Two electrons around a nucleus of mass 1 in two dimensions, odd under reflection, symmetric: for which nuclear charges is there provably no bound state?

Electrons 1 and 2 move in a plane around a nucleus of mass 1, particle 3, whose charge Z > 0 need not be whole. Masses are in units of the electron's. The distances of 1 and 2 from the nucleus are a and b, and from each other u. ∇ acts on the coordinates of all three, and the centre of mass is at rest. E is the bottom of the spectrum for states with orbital angular momentum 0 whose spatial wave function is odd under y → −y and symmetric in 1 and 2. In units of 1/Z bohr and Z² hartree, with λ = 1/Z,
  H = −∇²/2 + V, with V = −1/a − 1/b + λ/u.
With electron 2 in its lowest p orbital (this symmetry rules out an s orbital) and electron 1 far away, the energy is E₀ = −1/9, so E ≤ E₀. The task is to prove that E = E₀, so that nothing lies below this threshold, for as small a λ as possible, and without a basis set. For λ < 1 the far particle feels a net Coulomb attraction, which always binds it, so no proof can pass λ = 1. Variational calculations at six values of λ > 1 find no bound state (computed).

The configurations are |a − b| ≤ u ≤ a + b. The cosines of the triangle's angles at 1, 2 and 3 are c₁ = (a² + u² − b²)/(2au), c₂ = (b² + u² − a²)/(2bu) and c = (a² + b² − u²)/(2ab). The Cartesian coordinates x₁, y₁, x₂, y₂ are measured from 3. If E < E₀, the lowest state is unique and has no nodes beyond those that its symmetry forces, so it is χ times a function of a, b and u that is symmetric in a and b, where χ = (x₁y₂ − y₁x₂)(a² − b²). As ∇²χ = 0, ∇²(χf) = χΔf, where Δf = ∇²f + 2∇χ·∇f/χ. Then
  |∇a|² = 2, |∇b|² = 2, |∇u|² = 2, ∇a·∇b = c, ∇a·∇u = c₁, ∇b·∇u = c₂, Δa = 6/a + 4(2a − bc)/(a² − b²), Δb = 6/b + 4(ac − 2b)/(a² − b²), Δu = 10/u.

The local energy of φ = χ exp(−S₀ − S) is
  W = Hφ/φ = V + Δ(S₀ + S)/2 − |∇(S₀ + S)|²/2.
For any state ψ of this form, integration by parts gives ⟨ψ|H − W|ψ⟩ = ∫|∇ψ − ψ∇φ/φ|²/2 ≥ 0, so E ≥ inf W (Barta's inequality), and φ need not be normalizable. Here S must be finite inside the region. It may have cusps, but no kink across a surface, which would add a delta function to W. There is nothing to spare far away, so as a → ∞, φ must decay in b exactly as the orbital does, as exp(−b/3). So fix S₀ = ab/(3(a + b)), which does that for either electron, and allow only terms in S that do not disturb it. Write
  u(W − E₀) = M + λ,
where M does not depend on λ. Then E = E₀ whenever λ ≥ −inf M. M is concave in the coefficients of S, so optimizing them is a convex problem with one constraint for each configuration, and only a few constraints are active. Adding a multiple of f to S changes M at the rate u(Δf/2 − ∇(S₀ + S)·∇f). It can raise the best bound by at most its coefficient times the sum of these rates, weighted by the active constraints' Lagrange multipliers. Limits are for ε → 0⁺. Where M diverges, the constraint is that its leading coefficient is not negative, and the rates are those of that coefficient. The rates use the printed coefficients. Multipliers and optimized values are only computed. The multipliers add up to 1, apart from those where M diverges, and negligible ones are left out. “Proved” means that M ≥ the bound, with its denominators cleared, was verified rigorously for all configurations by Bernstein subdivision. Proved bounds on M are rounded down, and the final limit on Z is rounded to the safe side.

With S = 0,
  M = −u/a − u/b + u/9 + u(4a² − 5ab + 4b² − u²)/(3ab(a + b)) − u(2a⁴ + a³b + ab³ − abu² + 2b⁴)/(18(a + b)⁴).
Start with S = α ln(20 + a + b).
With α = 3.4, M ≥ −2.15 is proved, which covers λ ≥ 2.15.
At the optimum, the active constraints are:
  (1) a = 1/ε + 5, b = 5, u = 1/ε (particle 1 far away, in line on the same side of 3): M → −2α/5 − 7/9, multiplier 0.53
  (2) a = 3, b = 3, u = 6 (in line on opposite sides of 3): M = −3α²/338 + 83α/169 − 89/24, multiplier 0.47

Each new term comes from a scan of simple ones, whose constants, like that in the starting S, are sized from a computed bound state of a related system. Every candidate in turn is added, with all the coefficients roughly optimized, and one is picked by how much it narrows the gap to λ = 1, with a penalty for a long Δf. The other candidates shown are sampled afterwards, favouring those that gain, but leaving out any that beat it or nearly tie. Pairs of the candidates shown are tried too, though some may be skipped. A pair is kept only if it looks clearly better than those tried that include the term picked and have no tiny coefficient. The search also tries dropping a term that it added earlier, or changing any constant in it. These tries are reported only when they are adopted.

Round 1. About 60 candidates are tried for a term βf, including these:
  f = ab/(2000 + a² + b²), Δf = (36000000a² + 36000000b² − 12000000u² + 32000a⁴ − 64000a²b² − 8000a²u² + 32000b⁴ − 8000b²u² + 7a⁶ − 19a⁴b² − a⁴u² − 19a²b⁴ − 10a²b²u² + 7b⁶ − b⁴u²)/(ab(2000 + a² + b²)³).
  f = ln(20 + a + b + u), Δf = 6/(a(20 + a + b + u)) + 6/(b(20 + a + b + u)) + 10/(u(20 + a + b + u)) + 4(2a − bc)/((20 + a + b + u)(a² − b²)) + 4(ac − 2b)/((20 + a + b + u)(a² − b²)) − 2(3 + c + c₁ + c₂)/(20 + a + b + u)².
  f = ln(100 + u), Δf = 10/(u(100 + u)) − 2/(100 + u)².
  f = u/(10 + a + b)², Δf = 10/(u(10 + a + b)²) − 4(c₁ + c₂)/(10 + a + b)³ − 12u/(a(10 + a + b)³) − 12u/(b(10 + a + b)³) − 8u(2a − bc)/((10 + a + b)³(a² − b²)) − 8u(ac − 2b)/((10 + a + b)³(a² − b²)) + 12u(2 + c)/(10 + a + b)⁴.
  f = 1/(100 + u), Δf = 4/(100 + u)³ − 10/(u(100 + u)²).
  f = a²b²/(10 + a + b)³.
With all the coefficients optimized again:
  f | rates at (1), (2) | weighted sum | best β | bound
  ab/(2000 + a² + b²) | −0.067, 0.0048 | −0.033 | no gain (meaning under about 1% of what is left to gain)
  ln(20 + a + b + u) | −0.033, 0.41 | 0.18 | 3.3 | −1.81
  ln(100 + u) | 0.33, 0.022 | 0.19 | 2.4 | −1.76
  u/(10 + a + b)² | 0, −0.027 | −0.013 | −2.3 | −2.12
  1/(100 + u) | 0, −0.00021 | −0.000099 | −760 | −2.09
  a²b²/(10 + a + b)³ | 1.3, 0.0051 | 0.69 | 0.10 | −2.09
Keep ln(100 + u), so that S = α ln(20 + a + b) + β ln(100 + u).
With β = 2.4 and α = 4.4, M ≥ −1.78 is proved, which covers λ ≥ 1.78.
At the optimum, the active constraints are:
  (1) a = 463.3, b = 5.3, u = 458.5 (25° apart as seen from 3): multiplier 0.41
  (2) a = 4.75, b = 4.75, u = 9.5 (in line on opposite sides of 3): multiplier 0.3
  (3) a = 1/ε + 5.35, b = 5.35, u = 1/ε + 10.7 (particle 1 far away, in line on opposite sides of 3): M → 73α/321 − β/3 − 88/45, multiplier 0.29

Round 2. About 60 candidates are tried for a term γf, including these:
  f = 1/(10 + a + b), Δf = −6/(a(10 + a + b)²) − 6/(b(10 + a + b)²) − 4(2a − bc)/((10 + a + b)²(a² − b²)) − 4(ac − 2b)/((10 + a + b)²(a² − b²)) + 4(2 + c)/(10 + a + b)³.
  f = 1/(50 + a + b + u), Δf = −6/(a(50 + a + b + u)²) − 6/(b(50 + a + b + u)²) − 10/(u(50 + a + b + u)²) − 4(2a − bc)/((50 + a + b + u)²(a² − b²)) − 4(ac − 2b)/((50 + a + b + u)²(a² − b²)) + 4(3 + c + c₁ + c₂)/(50 + a + b + u)³.
  f = ab/(200 + a² + b²), Δf = (360000a² + 360000b² − 120000u² + 3200a⁴ − 6400a²b² − 800a²u² + 3200b⁴ − 800b²u² + 7a⁶ − 19a⁴b² − a⁴u² − 19a²b⁴ − 10a²b²u² + 7b⁶ − b⁴u²)/(ab(200 + a² + b²)³).
  f = (a − b)²/((100 + a + b)(100 + u)).
  f = a²b²/(100 + a + b)⁴.
  f = ab/(1000 + a² + b²), Δf = (9000000a² + 9000000b² − 3000000u² + 16000a⁴ − 32000a²b² − 4000a²u² + 16000b⁴ − 4000b²u² + 7a⁶ − 19a⁴b² − a⁴u² − 19a²b⁴ − 10a²b²u² + 7b⁶ − b⁴u²)/(ab(1000 + a² + b²)³).
  f = abu/(10 + a + b)³.
With all the coefficients optimized again:
  f | rates at (1), (2), (3) | weighted sum | best γ | bound
  1/(10 + a + b) | 0.00086, −0.022, 0 | −0.0062 | −27 | −1.67
  1/(50 + a + b + u) | 0.000061, −0.0017, 0 | −0.00048 | −280 | −1.69
  ab/(200 + a² + b²) | −0.10, −0.057, −0.11 | −0.09 | −1.2 | −1.70
  (a − b)²/((100 + a + b)(100 + u)) | −0.21, 0.014, 0.98 | 0.20 | 0.73 | −1.69
  a²b²/(100 + a + b)⁴ | 0.00072, 0.0000026, 0 | 0.00030 | 100 | −1.75
  ab/(1000 + a² + b²) | −0.10, 0.00079, −0.11 | −0.073 | −1.3 | −1.71
  abu/(10 + a + b)³ | −0.096, −0.039, −0.11 | −0.083 | −1.5 | −1.69
Keep 1/(10 + a + b), so that S = α ln(20 + a + b) + β ln(100 + u) + γ/(10 + a + b).
With γ = −30, β = 1 and α = 3, M ≥ −1.67 is proved, which covers λ ≥ 1.67.
At the optimum, the active constraints are:
  (1) a = 1/ε + 4.5, b = 4.5, u = 1/ε + 4.5 (particle 1 far away, 90° apart as seen from 3): M → −5/3, multiplier 0.9995
  (2) a = 1/ε + 4.5, b = 4.5, u = 1/ε + 7.6 (particle 1 far away, 134° apart as seen from 3): M → 31α/135 − 31β/135 − 287/135, multiplier 0.0005

Round 3. About 55 candidates are tried for a term δf, including these:
  f = 1/(100 + u).
  f = ab(a² + b² − u²)/(a + b)³, Δf = 2(5a⁶ − 8a⁵b − 5a⁴b² − 5a⁴u² + 4a³b³ + 5a³bu² − 5a²b⁴ + 20a²b²u² − 8ab⁵ + 5ab³u² + 3abu⁴ + 5b⁶ − 5b⁴u²)/(ab(a + b)⁵).
  f = u/(30 + a + b), Δf = 10/(u(30 + a + b)) − 2(c₁ + c₂)/(30 + a + b)² − 6u/(a(30 + a + b)²) − 6u/(b(30 + a + b)²) − 4u(2a − bc)/((30 + a + b)²(a² − b²)) − 4u(ac − 2b)/((30 + a + b)²(a² − b²)) + 4u(2 + c)/(30 + a + b)³.
  f = a²b²/(a + b)³, Δf = 2(9a⁴ − 12a²b² − a²u² − 5abu² + 9b⁴ − b²u²)/(a + b)⁵.
  f = a²b²/(10 + a + b)³.
With all the coefficients optimized again:
  f | rates at (1), (2) | weighted sum | best δ | bound
  1/(100 + u) | 0, 0 | 0 | no gain
  ab(a² + b² − u²)/(a + b)³ | 0, 1.4 | 0.0007 | no gain
  u/(30 + a + b) | 0, −0.46 | −0.00023 | no gain
  a²b²/(a + b)³ | 2, 2 | 2 | 0.11 | −1.49
  a²b²/(10 + a + b)³ | 2, 2 | 2 | 0.26 | −1.42
Keep a²b²/(10 + a + b)³, so that S = α ln(20 + a + b) + β ln(100 + u) + γ/(10 + a + b) + δa²b²/(10 + a + b)³.
With δ = 0.2, γ = −90, β = −0.4 and α = 1.6, M ≥ −1.44 is proved, which covers λ ≥ 1.44.
At the optimum, the active constraints are:
  (1) a = 33, b = 5.3, u = 36.4 (126° apart as seen from 3): multiplier 0.77
  (2) a = 56.9, b = 4.7, u = 52.2 (in line on the same side of 3): multiplier 0.23

Round 4. The term ln(100 + u) now adds little, as the others alone can reach −1.43.
Drop it, so that S = α ln(20 + a + b) + γ/(10 + a + b) + δa²b²/(10 + a + b)³.
With δ = 0.2, γ = −80 and α = 2, M ≥ −1.44 is proved, which covers λ ≥ 1.44.
At the optimum, the active constraints are:
  (1) a = 45.3, b = 5.3, u = 46.9 (104° apart as seen from 3): multiplier 0.64
  (2) a = 23.15, b = 5.75, u = 28.9 (in line on opposite sides of 3): multiplier 0.16
  (3) a = 57, b = 5, u = 56 (76° apart as seen from 3): multiplier 0.12
  (4) a = 61.2, b = 5.1, u = 59.4 (67° apart as seen from 3): multiplier 0.08

Round 5. About 55 candidates are tried for a term βf, including these:
  f = a²b²/(a + b)³.
  f = u/(10 + a + b)².
  f = a³b³/(a + b)⁵, Δf = 10ab(3a⁴ − a³b − 4a²b² − ab³ − 2abu² + 3b⁴)/(a + b)⁷.
  f = ln(200 + (a − b)²).
  f = ln(200 + a² + b²), Δf = 4(2400 + 9a² + 9b² + u²)/(200 + a² + b²)².
  f = ab/(10 + a + b)³.
With all the coefficients optimized again:
  f | rates at (1), (2), (3), (4) | weighted sum | best β | bound
  a²b²/(a + b)³ | −0.10, −0.90, 0.30, 0.24 | −0.15 | −0.12 | −1.42
  u/(10 + a + b)² | −0.00012, −0.013, 0.0045, 0.0058 | −0.0012 | −18 | −1.42
  a³b³/(a + b)⁵ | 0.12, −0.087, 0.15, 0.14 | 0.092 | no gain
  ln(200 + (a − b)²) | 0.42, 1.1, 0.021, −0.055 | 0.44 | 0.29 | −1.34
  ln(200 + a² + b²) | 0.23, 0.77, −0.089, −0.19 | 0.24 | 0.69 | −1.29
  ab/(10 + a + b)³ | −0.0017, −0.0030, −0.0011, −0.0011 | −0.0018 | −110 | −1.33
Keep ln(200 + a² + b²), so that S = α ln(20 + a + b) + γ/(10 + a + b) + δa²b²/(10 + a + b)³ + β ln(200 + a² + b²).
With β = 0.7, δ = 0.33, γ = −70 and α = 0.2, M ≥ −1.3 is proved, which covers λ ≥ 1.3.
At the optimum, the active constraints are:
  (1) a = 43.1, b = 4.2, u = 42.6 (80° apart as seen from 3): multiplier 0.44
  (2) a = 45, b = 4, u = 42.7 (53° apart as seen from 3): multiplier 0.24
  (3) a = 43.3, b = 4.2, u = 42.1 (71° apart as seen from 3): multiplier 0.22
  (4) a = 7.4, b = 7.4, u = 14.8 (in line on opposite sides of 3): multiplier 0.1
  (5) a = 1/ε² + 1/ε, b = 1/ε, u = 1/ε² (both far away, in line on the same side of 3): εM → 4/9 − 4δ/3, multiplier 0.44

Round 6. About 55 candidates are tried for a term ηf, including these:
  f = 1/(100 + u).
  f = u/(10 + a + b), Δf = 10/(u(10 + a + b)) − 2(c₁ + c₂)/(10 + a + b)² − 6u/(a(10 + a + b)²) − 6u/(b(10 + a + b)²) − 4u(2a − bc)/((10 + a + b)²(a² − b²)) − 4u(ac − 2b)/((10 + a + b)²(a² − b²)) + 4u(2 + c)/(10 + a + b)³.
  f = ln(500 + (a − b)²).
  f = 1/(30 + u), Δf = 4/(30 + u)³ − 10/(u(30 + u)²).
With all the coefficients optimized again:
  f | rates at (1), (2), (3), (4), (5) | weighted sum | best η | bound
  1/(100 + u) | −0.00015, −0.00048, −0.00027, 0.00019, 0 | −0.00022 | −220 | −1.265
  u/(10 + a + b) | 0.069, 0.26, 0.14, −0.27, 0 | 0.097 | 1.0 | −1.243
  ln(500 + (a − b)²) | −0.12, −0.40, −0.20, 0.53, 0 | −0.14 | −0.82 | −1.209
  1/(30 + u) | −0.00047, −0.0017, −0.00093, 0.0015, 0 | −0.00067 | −52 | −1.270
Keep ln(500 + (a − b)²), so that S = α ln(20 + a + b) + γ/(10 + a + b) + δa²b²/(10 + a + b)³ + β ln(200 + a² + b²) + η ln(500 + (a − b)²).
With η = −0.8, β = 2.3, δ = 0.33, γ = −46 and α = −1.5, M ≥ −1.22 is proved, which covers λ ≥ 1.22.
At the optimum, the active constraints are:
  (1) a = 44.3, b = 4.2, u = 40.1 (in line on the same side of 3): multiplier 0.6
  (2) a = 168.2, b = 5.2, u = 173.4 (in line on opposite sides of 3): multiplier 0.34
  (3) a = 3.4, b = 3.4, u = 6.8 (in line on opposite sides of 3): multiplier 0.06
  (4) a = 1/ε² + 1/ε, b = 1/ε, u = 1/ε² (both far away, in line on the same side of 3): εM → 4/9 − 4δ/3, multiplier 0.41
  (5) a = 1/ε + ε, b = ε, u = 1/ε (particle 2 at 3, particle 1 far away, in line on the same side of 3): εM → 3α − 6η, multiplier 0.0018

Round 7. Try other constants in the term 1/(10 + a + b), written as 1/(k + a + b):
  k = 2: −1.159
  k = 5: −1.176
  k = 30: −1.378
Keep k = 2, so that S = α ln(20 + a + b) + γ/(2 + a + b) + δa²b²/(10 + a + b)³ + β ln(200 + a² + b²) + η ln(500 + (a − b)²).
With η = −1.3, β = 3.4, δ = 0.333, γ = −13 and α = −2.6, M ≥ −1.163 is proved, which covers λ ≥ 1.163.

In all, S = −2.6 ln(20 + a + b) − 13/(2 + a + b) + 0.333a²b²/(10 + a + b)³ + 3.4 ln(200 + a² + b²) − 1.3 ln(500 + (a − b)²)
proves that no such state lies below the threshold if Z ≤ 0.859.